Choosing moments to bound the energy of a seven-site cluster with 11 bonds in the Hubbard model

The seven sites have one orbital each, and the 11 bonds are 1–2–…–7, 1–6, 1–7, 2–7, 3–5 and 3–6. The Hamiltonian is H = −t Σ hᵢⱼ + U Σ nᵢ↑nᵢ↓, where hᵢⱼ = Σσ (c†ᵢσ cⱼσ + h.c.) hops along a bond. Here t = 1 and U = 3, so energies are in units of t.

E₀ is the lowest energy of this finite lattice model with nine electrons. Which of 10 families of constraints raise a lower bound on it most?

Bounds are rounded outwards (lower ones down, upper ones up). Unless stated otherwise, gaps and percentages come from the printed numbers.

The one-electron levels are −3.255, −1.735, −0.200, 0.600, 1, 1.272 and 2.318, so nine free electrons leave an open shell, with one in the orbital at 1, at a total of −8.18. With the interaction, the best determinant found gives E₀ ≤ −0.1040, and a Lanczos vector of spin 1/2 over 735 determinants gives E₀ ≤ −0.4699. Their difference, 0.3659, serves as the correlation energy.

A ground state chosen with total Sᶻ = ½ makes the matrix ⟨A†B⟩ positive semidefinite for A, B in any list of operators, and has ⟨A†(Σnᵢ − 9)⟩ = ⟨A†(Sᶻ − ½)⟩ = 0, so the least ⟨H⟩ under these conditions is a lower bound. The first list has 1, cᵢσ, nᵢ, nᵢ↑nᵢ↓, cᵢ↑cᵢ↓, the spins Sᵢ and their adjoints. Averaging over the symmetry (1↔7) leaves 223 unknown moments, and the bound is −2.1233. No state has the optimal moments found. They make site 5 empty, single and double with probabilities p₀ = 0.000, p₁ = 1.000 and p₂ = 0.000, for which Cauchy–Schwarz limits √(⟨h₃₅⟩² + ⟨h₄₅⟩² + ⟨h₅₆⟩²) to √(8p₁)(√p₀ + √p₂) = 0.00, yet they have √(0.783² + 1.083² + 1.185²) = 1.79.

At site 1 the equations of motion are
  [c₁↑, H] = −c₂↑ − c₆↑ − c₇↑ + 3n₁↓c₁↑,
  [n₁↓c₁↑, H] = 3n₁↓c₁↑ − (n₁↓c₂↑ − S⁻₁c₂↓ + c†₂↓c₁↑c₁↓) − (n₁↓c₆↑ − S⁻₁c₆↓ + c†₆↓c₁↑c₁↓) − (n₁↓c₇↑ − S⁻₁c₇↓ + c†₇↓c₁↑c₁↓).
They suggest some of these 10 candidates, each taken together with adjoints, spin-rotated images and i ↔ j:
- Hubbard operators: nᵢ↓cᵢ↑ on the 7 sites
- singlet pairs: cᵢ↑cⱼ↓ − cᵢ↓cⱼ↑ on the 11 bonds
- triplet pairs: cᵢ↑cⱼ↑ on the 11 bonds
- spin-dressed electrons: Sᶻᵢcⱼ↑ + S⁻ᵢcⱼ↓ on the 11 bonds
- pair-dressed holes: c†ⱼ↓cᵢ↑cᵢ↓ on the 11 bonds
- assisted hops: Σσ (nᵢ,−σ − ½)c†ᵢσ cⱼσ on the 11 bonds
- distant spin dressings: Sᶻᵢcₖ↑ + S⁻ᵢcₖ↓ on the 8 pairs i, k two bonds apart
- distant charge dressings: nᵢcₖ↑ on the 8 pairs i, k two bonds apart
- two-site density matrices: ρ ⪰ 0 on the 11 bonds
- stationarity conditions: ⟨[H, A†B]⟩ = 0, true of any eigenstate, for A and B of the form cᵢ↑ or nᵢ↓cᵢ↑

Each round tries every candidate left. The table gives the share of the remaining gap that it closes, and the best is kept. A row ends when its family is kept, and too large means over 3500 moments. We stop after six rounds. Figures for sets whose bounds aren't printed use unrounded values.

candidate | round 1 | round 2 | round 3 | round 4 | round 5 | round 6
Hubbard operators | 58%
singlet pairs | 13% | 0% | 0% | 0% | 8% | 5%
triplet pairs | 0.3% | 0% | <0.1% | 0% | 3% | 1%
spin-dressed electrons | 0% | 65%
pair-dressed holes | 31% | 11% | 16% | 15%
assisted hops | 28% | 19% | 2% | 1% | 4% | too large
distant spin dressings | 0% | 17% | 41%
distant charge dressings | 2% | 5% | 8% | 10% | 18%
two-site density matrices | 29% | 17% | 3% | 2% | 7% | 3%
stationarity conditions | 0% | 4% | 1% | 1% | 3% | 5%

round | added | moments | largest block | seconds for the kept set | E₀ ≥ | gap/correlation energy
1 | Hubbard operators | 317 | 17 | 0.09 | −1.1630 | 189%
2 | spin-dressed electrons | 876 | 29 | 0.8 | −0.7143 | 67%
3 | distant spin dressings | 1533 | 41 | 2.6 | −0.6143 | 39%
4 | pair-dressed holes | 2508 | 58 | 7.3 | −0.5921 | 33%
5 | distant charge dressings | 3398 | 70 | 17 | −0.5698 | 27%
6 | singlet pairs | 3429 | 70 | 18 | −0.5647 | 26%

The spin-dressed electrons work together with the Hubbard operators: they raise the bound by under 0.001 in round 1, but by 0.4487 in round 2. Once the Hubbard operators are in, the gain from pair-dressed holes falls from 0.518 to 0.077. Leaving one family out of the final set multiplies its gap by 2.7 (Hubbard operators), 4.8 (spin-dressed electrons), 1.82 (distant spin dressings), 1.36 (pair-dressed holes), 1.18 (distant charge dressings) and 1.05 (singlet pairs).

Here are some uncertified moments of the optima found, beside the symmetry-averaged trial state's. Spin correlations are left out where the energy needn't fix them yet.

moment | round 1 | round 2 | round 6 | trial state
⟨n₁⟩ | 1.200 | 1.267 | 1.276 | 1.303
⟨n₂⟩ | 1.392 | 1.331 | 1.341 | 1.319
⟨n₃⟩ | 1.274 | 1.285 | 1.297 | 1.332
⟨n₄⟩ | 1.341 | 1.294 | 1.267 | 1.261
⟨n₅⟩ | 1.250 | 1.228 | 1.206 | 1.141
⟨n₁↑n₁↓⟩ | 0.211 | 0.286 | 0.295 | 0.322
⟨n₂↑n₂↓⟩ | 0.418 | 0.370 | 0.384 | 0.374
⟨n₃↑n₃↓⟩ | 0.304 | 0.336 | 0.343 | 0.378
⟨n₄↑n₄↓⟩ | 0.351 | 0.311 | 0.287 | 0.290
⟨n₅↑n₅↓⟩ | 0.254 | 0.276 | 0.268 | 0.244
⟨h₁₂⟩ | 0.628 | 0.644 | 0.646 | 0.640
⟨h₁₆⟩ | 0.653 | 0.627 | 0.597 | 0.521
⟨h₁₇⟩ | 0.719 | 0.554 | 0.561 | 0.606
⟨h₂₃⟩ | 1.042 | 1.056 | 1.032 | 1.111
⟨h₃₄⟩ | 0.609 | 0.537 | 0.446 | 0.214
⟨S₁·S₂⟩ | – | −0.038 | −0.035 | −0.022
⟨S₁·S₆⟩ | – | −0.033 | −0.053 | −0.042
⟨S₁·S₇⟩ | – | 0.089 | 0.076 | 0.084
⟨S₂·S₃⟩ | – | −0.190 | −0.187 | −0.209

The mean occupations per one-electron orbital, each rounded on its own, are:

level | round 1 | round 2 | round 6 | trial state
−3.255 | 1.999 | 1.987 | 1.984 | 1.980
−1.735 | 1.999 | 1.974 | 1.964 | 1.945
−0.200 | 1.958 | 1.918 | 1.918 | 1.922
0.600 | 1.370 | 1.407 | 1.407 | 1.638
1.000 | 0.841 | 0.990 | 0.995 | 1.000
1.272 | 0.728 | 0.632 | 0.588 | 0.391
2.318 | 0.105 | 0.092 | 0.144 | 0.124

With the multipliers checked in interval arithmetic, the families kept give −0.5647 ≤ E₀ ≤ −0.4699. For other values of U, here is the bracket with the first list and Hubbard operators, and the share of it that one more family closes.

U | −8 | −2 | 1 | 2 | 4 | 8 | 16
E₀ ≤ | −36.186 | −14.307 | −5.416 | −2.858 | 1.804 | 10.322 | 26.653
E₀ ≥ | −37.621 | −14.847 | −5.575 | −3.314 | 0.942 | 9.165 | 25.319
singlet pairs | 0% | 0% | 0% | 0% | 0% | <0.1% | 0.1%
triplet pairs | 0% | 0% | 0% | 0% | 0% | 0% | 0%
spin-dressed electrons | 16% | 33% | 76% | 69% | 64% | 66% | 67%
pair-dressed holes | 24% | 31% | 29% | 14% | 9% | 6% | 3%
assisted hops | 8% | 3% | 14% | 17% | 22% | 31% | 40%
distant spin dressings | 4% | 7% | 35% | 21% | 15% | 12% | 9%
distant charge dressings | 10% | 10% | 15% | 7% | 4% | 3% | 2%
two-site density matrices | 25% | 28% | 22% | 16% | 18% | 24% | 27%
stationarity conditions | 4% | 6% | 6% | 5% | 4% | 3% | 2%